Delsarte–Yudin and Cohn–Woo three-point bounds for 33 particles on the sphere S⁴ with the Riesz repulsion 1/r⁴

N = 33 classical particles lie on the unit sphere in ℝ⁵, and r is the chord between two. The energy E sums 1/r⁴ over all 528 pairs, and E₀ is its minimum.

Bounds are rounded outwards (lower ones down, upper ones up). The percentages that pairs and triples leave or close come from the printed bounds, and shares of the slack are rounded so that they add up.

With t = x·y = 1 − r²/2, a pair has f(t) = 1/(2 − 2t)². The zonal polynomials of S⁴ are P₁ = t, P₂ = (5t² − 1)/4, P₃ = (7t³ − 3t)/4, P₄ = (21t⁴ − 14t² + 1)/8, P₅ = (33t⁵ − 30t³ + 5t)/8, P₆ = (429t⁶ − 495t⁴ + 135t² − 5)/64, … By the addition theorem, each structure factor S_k = 1 + (2/33) Σ_pairs P_k(t) is a sum of squares. For h = Σ c_k P_k,
E = 544.5 c₀ − 16.5 h(1) + Σ_pairs (f − h) + 16.5 Σ_(k≥1) c_k S_k,
so E₀ ≥ 544.5 c₀ − 16.5 h(1) if h ≤ f and c₁, c₂, … ≥ 0.

Where should h touch f? The uniform moments are ⟨t^j⟩ = 0, 1/5, 0, 3/35, 0, 1/21, … If S₁ to S_m vanished, a particle's 32 partners would have Σ t^j = 33⟨t^j⟩ − 1 = −1, 28/5, −1, 64/35, −1, 4/7, … up to j = m. Rule m, the Gauss or Radau quadrature for these sums, puts w partners at each root t of a polynomial. As f's derivatives are nonnegative, its Hermite interpolant there is an h ≤ f. Each has c_k ≥ 0, and proves E₀ ≥ 16.5 Σ w f. The last column is the rule's own 1 + Σ w P_(m+1)(t), which no real configuration can make negative. All entries are calculated from the unrounded t and w.
m | polynomial | t (w) | f(t) | lower bound | S_(m+1)
1 | 32t + 1 | −1/32 (32) | 0.2351 | 124.1 | −7.0
2 | (t + 1)(155t − 23) | −1 (5.01), 0.148 (26.99) | 0.06250, 0.3447 | 158.6 | −6.9
3 | 135t² + 20t − 23 | −0.493 (14.37), 0.345 (17.63) | 0.1121, 0.5832 | 196.2 | −1.9
4 | (t + 1)(161t² − 6t − 23) | −1 (1.19), −0.360 (15.91), 0.397 (14.9) | 0.06250, 0.1352, 0.6877 | 205.77 | −0.58
5 | 91t³ + 70t² − 19t − 10 | −0.864 (2.32), −0.313 (15.4), 0.407 (14.29) | 0.07198, 0.1451, 0.7110 | 207.20 | 3.1
At m = 6, the rule has a root outside (−1, 1). Rule 5 has S₇ = 2.1, S₈ = −0.84, S₉ = 0.72, S₁₀ = 1.3, S₁₁ = 1.2. Imposing S_k ≥ 0 up to k = 20 gives 207.36.

For an explicit h of degree 5, round the nodes to −0.9, −0.9, −0.3, −0.3, 0.4, 0.4 (doubled where h is tangent). Calculated unrounded and shown to 5 decimals, f's divided differences are
order 0: 0.06925, 0.06925, 0.14793, 0.14793, 0.69444, 0.69444
order 1: 0.0729, 0.13113, 0.22758, 0.78074, 2.31481
order 2: 0.09705, 0.16076, 0.79022, 2.19154
order 3: 0.10618, 0.4842, 2.00189
order 4: 0.29079, 1.16745
order 5: 0.67436
h = 0.06925 + 0.0729(t + 0.9) + 0.09705(t + 0.9)² + 0.10618(t + 0.9)²(t + 0.3) + 0.29079(t + 0.9)²(t + 0.3)² + 0.67436(t + 0.9)²(t + 0.3)²(t − 0.4)
= 0.24081 + 0.45373t + 0.79868t² + 1.49191t³ + 1.6395t⁴ + 0.67436t⁵
= 0.54107 + 1.25368 P₁ + 1.51334 P₂ + 1.20284 P₃ + 0.62457 P₄ + 0.16348 P₅.
Here f − h = (t + 0.9)²(t + 0.3)²(t − 0.4)² f⁽⁶⁾(ξ)/720 ≥ 0, h(1) = 5.29898 and E₀ ≥ 207.1.

Could real particles follow rule 5? Call its shells A, B, C. The polynomials ℓ_a = Σ ℓ_ak P_k that are 1 on shell a and 0 on the others are 0.1039 − 0.1349 P₁ + 1.1425 P₂, 0.3821 − 1.1515 P₁ − 2.0174 P₂, 0.514 + 1.2863 P₁ + 0.8749 P₂. Sums of their products would be uniform averages, so a pair in shell c, at t, would carry 33 Σ ℓ_ak ℓ_bk P_k(t)/n_k − ℓ_a(1)δ_bc − ℓ_b(1)δ_ac triangles with the other sides a and b, where n_k = 1, 5, 14 counts harmonics. The table uses the unrounded t and ℓ, and takes each triangle on one of its sides.
ab on c | Gram determinant | count
AA on A | −2.526 | 0.129
AB on A | −1.056 | −0.495
AC on A | −0.05 | 1.684
BB on A | −0.11 | 3.807
BC on A | 0.21 | 12.085
CC on A | −0.363 | 0.516
BB on B | 0.646 | 6.43
BC on B | 0.718 | 7.394
CC on B | 0.467 | 5.073
CC on C | 0.638 | 7.735
The count is negative for AB on A. The count is positive, although a negative determinant forbids the triangle, for AA on A, AC on A, BB on A and CC on A.

For three distinct particles x, y, z let u = x·y, v = x·z, p = y·z − uv and q = (1 − u²)(1 − v²). The zonal polynomials of the azimuths about x become Q₀ = 1, Q₁ = p, Q₂ = (4p² − q)/3, Q₃ = 2p³ − pq, Q₄ = (16p⁴ − 12p²q + q²)/5, Q₅ = (16p⁵ − 16p³q + 3pq²)/3, … Averaged over triples, M_k[i, j] = 31⟨u^i v^j Q_k⟩ + ⟨u^(i+j) (1 − u²)^k⟩ is positive semidefinite, by the same addition theorem, and the Gram determinant requires q ≥ p². A semidefinite program adds this up to total degree D, and interval arithmetic verifies its bound.
D | moments | nearest shells t (w) with w > 0.06, uncertified | lower bound | seconds
10 | 66 | …, −0.93 (0.8), −0.45 (9.3), −0.17 (7.7), 0.41 (13.5), 0.51 (0.3) | 207.88 | 0.7
12 | 101 | …, −0.49 (6.5), −0.26 (8.6), −0.02 (2.1), 0.41 (12.9), 0.51 (0.7) | 208.30 | 1.1
14 | 146 | …, −0.37 (8.8), −0.13 (5), 0.23 (1.3), 0.42 (12.6), 0.56 (0.1) | 208.46 | 7.2
16 | 203 | …, −0.43 (10.5), −0.22 (2.8), −0.04 (3.8), 0.36 (3.6), 0.44 (9.9) | 208.64 | 33

The best of 1000 numerical descents has, numerically, 4 kinds of site (16 + 8 + 8 + 1), with t from −1 to 0.521. Its verified energy gives 208.64 ≤ E₀ ≤ 209.89. Pairs alone leave 1.2% of the upper bound. Triples close 20.6% of that at D = 10, 37.2% at D = 12, 43.5% at D = 14 and 50.6% at D = 16, leaving 0.60%.

At D = 12 the gain over pairs (uncertified) falls to 86% without M₀, 21% without M₁, 55% without M₂ and 77% without M₃. It stays above 95% without any one of q ≥ p², M₄ and M₅. These tests don't cover the other constraints. At D = 16, S₁ to S₉ are 0, 0.00078, 0, 0.0015, 0.088, 3.5, 0.64, 0.91, 0.12 in the relaxed optimum (where 0 means under 10⁻⁴) and 0.00019, 0.0020, 0.0014, 0.016, 0.098, 3.7, 0.16, 1.2, 0.086 in the trial. On the trial, the certificate's slack comes from penalized triangles (48%), M₀ (14%), M₄ (12%), M₃ (10%), M₁ (9%) and smaller terms (7%). No pair's slack can exceed the gap, so interval bounds on it show that a ground state has every r ≥ 0.52.